Positive kernels for the spin-½ chain with Ising couplings 1/r³ and short-range XX bonds

Each site n ∈ ℤ has a spin Sₙ of length ½ (ħ = 1), and

H = Σₙ Σᵣ J(r) SᶻₙSᶻₙ₊ᵣ + Σₙ [SˣₙSˣₙ₊₁ + SʸₙSʸₙ₊₁],

with J(r) = 1/r³ for every r ≥ 1. Bound the ground-state energy per site, e, with no cut-off on the range.

Bounds are rounded outwards (lower ones down, upper ones up), and each term of a lower bound, such as the self-energy, is rounded down. Gaps and percentages come from the printed numbers.

For a block of ℓ adjacent spins with total spin T, let Q(ℓ) = (Tᶻ)² ≥ 0. Summed over positions, it holds each pair at distance r < ℓ with weight 2(ℓ − r), and each (Sᶻₙ)² with weight ℓ. Since J = 1, 1/8, 1/27, 1/64, 1/125, 1/216, … is convex, the numbers a(ℓ) = [J(ℓ − 1) − 2J(ℓ) + J(ℓ + 1)]/2 are positive: a(4) ≈ 0.00689, a(5) ≈ 0.00213, a(6) ≈ 0.000828, a(7) ≈ 0.000376, …. Per site, the sum of a(ℓ)Q(ℓ) over ℓ ≥ 4 is ½G(0) (Sᶻₙ)² + Σᵣ G(r) SᶻₙSᶻₙ₊ᵣ, where G equals J for r ≥ 3 and continues inwards along a straight line, G(2) = 101/1728, G(1) = 23/288 and G(0) = 175/1728. G is called a positive kernel because this operator is nonnegative. Odd blocks have half-integer spin and Q ≥ 1/4, so it is even at least (1/4)[a(5) + a(7) + …] ≥ 0.0006.

Taking that operator out of H leaves J − G = 265/288 at r = 1 and 115/1728 at r = 2, the short-range terms, and the self-energy −(175/3456) (Sᶻₙ)² = −175/13824. Apart from that constant, this is the sum of the translates of

K = (265/576) (Sᶻ₁Sᶻ₂ + Sᶻ₂Sᶻ₃) + (115/1728) Sᶻ₁Sᶻ₃ + (1/2) (Sˣ₁Sˣ₂ + Sʸ₁Sʸ₂ + Sˣ₂Sˣ₃ + Sʸ₂Sʸ₃),

and so at least K's lowest level per site. The sectors of K begin at −0.482003 for total Sᶻ = ±½ (3 states) and 1705/6912 ≈ 0.247 for ±3/2 (1). So e ≥ −0.4821 − 0.0127 + 0.0006 = −0.4942.

A matrix-product state of bond dimension 24, with blocks of over 49 spins bounded piecewise by Cauchy–Schwarz, gives e ≤ −0.437. It has ⟨Q(4)⟩ = 0.27, ⟨Q(5)⟩ = 0.31, ⟨Q(6)⟩ = 0.30, ⟨Q(7)⟩ = 0.32 and ⟨Q(12)⟩ = 0.35. Its Σ a(ℓ)[⟨Q(ℓ)⟩ − min Q(ℓ)] over 4 ≤ ℓ ≤ 49 is 0.0024, which is 4% of the gap from −0.437 down to −0.4942.

Using only blocks with ℓ ≥ 6 gives G(0), …, G(4) ≈ 0.0249, 0.0215, 0.0181, 0.0147, 0.01137, so J − G ≈ 0.9785, 0.1069, 0.0223, 0.0043. Sharing each remaining term unevenly among its copies on five spins gives

K = 0.15 Sᶻ₁Sᶻ₂ + 0.33925 Sᶻ₂Sᶻ₃ + 0.33925 Sᶻ₃Sᶻ₄ + 0.15 Sᶻ₄Sᶻ₅ + 0.05 Sᶻ₁Sᶻ₃ + 0.0069 Sᶻ₂Sᶻ₄ + 0.05 Sᶻ₃Sᶻ₅ + 0.01115 Sᶻ₁Sᶻ₄ + 0.01115 Sᶻ₂Sᶻ₅ + 0.0043 Sᶻ₁Sᶻ₅ + 0.15 (Sˣ₁Sˣ₂ + Sʸ₁Sʸ₂) + 0.35 (Sˣ₂Sˣ₃ + Sʸ₂Sʸ₃) + 0.35 (Sˣ₃Sˣ₄ + Sʸ₃Sʸ₄) + 0.15 (Sˣ₄Sˣ₅ + Sʸ₄Sʸ₅).

The sectors of K begin at −0.459203 for total Sᶻ = ±½, −0.304 for ±3/2 and 0.278 for ±5/2. So e ≥ −0.4593 − 0.0032 (self-energy) + 0.0001 (odd blocks) − 0.0001 (rounding of the couplings) = −0.4625.

Below, couplings that fit in a cluster are bounded by minimizing over density matrices with equal left and right marginals. The longer ones are each set to their least value, −0.25 J(r), or absorbed in a kernel that equals J at those distances. It is the straight line, or an optimized one that may hold any squares of weighted sums of 25 adjacent spins and reweight the odd blocks. A gap is the distance to −0.437 as a fraction of |e| ≈ 0.437.

spins | ΣJ beyond the cluster | bond by bond | gap | straight line | gap | optimized | gap | its time
3 | 0.077 | −0.511 | 17% | −0.494 | 13% | −0.494 | 13% | 0.1 s
4 | 0.040 | −0.507 | 16% | −0.494 | 13% | −0.494 | 13% | 0.2 s
5 | 0.024 | −0.468 | 7.1% | −0.462 | 5.7% | −0.462 | 5.7% | 0.2 s
6 | 0.016 | −0.467 | 6.9% | −0.462 | 5.7% | −0.462 | 5.7% | 0.3 s
7 | 0.012 | −0.454 | 3.9% | −0.451 | 3.2% | −0.451 | 3.2% | 0.3 s
8 | 0.0088 | −0.454 | 3.9% | −0.451 | 3.2% | −0.451 | 3.2% | 2 s

Altogether −0.451 ≤ e ≤ −0.437. The lower bound comes from the table's optimized entry for seven spins, by a separate certificate that is not printed. On eight spins the optimized kernel leaves a gap of 0.014, 1.2 times smaller than the 0.017 from bounding far bonds one by one. The kernels there, and the uncertified means of SᶻₙSᶻₙ₊ᵣ, are:

r | J | straight-line G | optimized G | mean with the optimized G | in the trial state
0 | – | 0.0066 | 0.0078 | – | –
1 | 1.0 | 0.0060 | 0.0074 | −0.145 | −0.140
2 | 0.13 | 0.0054 | 0.0069 | 0.052 | 0.048
3 | 0.037 | 0.0049 | 0.0062 | −0.051 | −0.040
4 | 0.016 | 0.0043 | 0.0053 | 0.038 | 0.025
5 | 0.0080 | 0.0037 | 0.0044 | −0.051 | −0.023
6 | 0.0046 | 0.0031 | 0.0036 | 0.052 | 0.017
7 | 0.0029 | 0.0025 | 0.0028 | −0.145 | −0.016